Thermal magnetization of the spin-½ transverse-field Ising ferromagnet on the quartz net at T = 8

The infinite quartz net has sites A, B and C in each cell (x,y,z). The bonds are A–B, A–B(−1,0,0), A–C(−1,0,−1), A–C(0,−1,−1), B–C, B–C(0,−1,0) and their translates, where a bare letter means cell 0. Each site has Pauli matrices X, Y, Z, and H is the sum of −XᵢXⱼ over bonds and −(1/2) Zᵢ over sites. Bound ⟨Z₁⟩, where spin 1 is on A, in any equilibrium state at temperature T = 8 that has all of H's symmetries.

Bounds are rounded outwards (lower ones down, upper ones up), unless marked "about". Gaps come from the printed numbers.

In equilibrium no local operator a can lower the free energy, which gives the energy–entropy balance ⟨a†[H,a]⟩/T ≥ ⟨a†a⟩ ln(⟨a†a⟩/⟨aa†⟩). The right side is convex, and so at least its tangent (1 + t)⟨a†a⟩ − c⟨aa†⟩ whenever c ≥ eᵗ.

Number the nearby sites 2 = B, 3 = B(−1,0,0), 4 = C(−1,0,−1), 5 = C(0,−1,−1), 6 = A(1,0,0), 7 = C, 8 = C(0,−1,0). Then [H, X₁] = −iY₁ and [H, Z₁] = 2iY₁X₂ + 2iY₁X₃ + 2iY₁X₄ + 2iY₁X₅, and so on. Symmetry, with complex conjugation, reduces the averages needed below to m₁ = ⟨Z₁⟩, m₂ = ⟨X₁X₂⟩, m₃ = ⟨Y₁Y₂⟩, m₄ = ⟨Z₁X₂X₃⟩, m₅ = ⟨Z₁X₂X₄⟩, m₆ = ⟨Z₁X₂X₅⟩, m₇ = ⟨X₂X₃⟩, m₈ = ⟨X₂X₄⟩ and m₉ = ⟨X₂X₅⟩. Each inequality is scaled to whole numbers.

For a lower bound:
a = X₂ has ⟨a†a⟩ = 1, ⟨aa†⟩ = 1 and ⟨a†[H,a]⟩ = m₁, and with t = 0, c = 1 gives m₁ ≥ 0.
So m₁ ≥ 0.

For an upper bound:
a = X₂ − iY₂ has ⟨a†a⟩ = 2 + 2m₁, ⟨aa†⟩ = 2 − 2m₁ and ⟨a†[H,a]⟩ = 2 + 2m₁ + 8m₂, and with t = 1/4, c = 9/7 gives 9 − 135m₁ + 28m₂ ≥ 0.
a = X₂ − iY₂ − X₁Z₂ has ⟨a†a⟩ = 3 + 2m₁ + 2m₂, ⟨aa†⟩ = 3 − 2m₁ − 2m₂ and ⟨a†[H,a]⟩ = 6 + 5m₁ + 17m₂ + m₃ + 2m₄ + 2m₅ + 2m₆ + 4m₇ + 4m₈ + 4m₉, and with t = 1/2, c = 5/3 gives 30 − 137m₁ − 101m₂ + 3m₃ + 6m₄ + 6m₅ + 6m₆ + 12m₇ + 12m₈ + 12m₉ ≥ 0.
Stationarity, ⟨[H, X₁Y₂]⟩ = 0, gives −2m₁ + m₂ − m₃ − 2m₄ − 2m₅ − 2m₆ = 0.
Added with weights 4, 1, 3, these make 66 − 683m₁ + 14m₂ + 12m₇ + 12m₈ + 12m₉ ≥ 0. As no m exceeds 1 in size, m₁ ≤ 116/683, about 0.170.

Imposing this for every a on k connected sites, at 12 equally spaced t up to ±0.55, with stationarity and positive density matrices on k + 1 sites, is a semidefinite program. Gaps are relative to the last interval's midpoint, 0.0630.
k | shapes of k sites | unknown averages | m₁ ≥ | m₁ ≤ | gap | time
1 | 1 | 4 | 0.029 | 0.121 | 146% | 0.09 s
2 | 1 | 28 | 0.048 | 0.084 | 57% | 0.2 s
3 | 3 | 245 | 0.051 | 0.075 | 38% | 4 s

At k = 3, the range is [−0.877, 0.877] without the balance inequalities, [0.051, 0.131] with only the negative t, [0.046, 0.075] with only the positive t, and [0.048, 0.077] with four t up to ±0.45. Leaving out stationarity gives [0.050, 0.077]. At other temperatures, with the t spaced to suit, it is [0.014, 0.017] at T = 32, [0.028, 0.035] at T = 16, [0.083, 0.170] at T = 4 and [0.104, 0.353] at T = 2.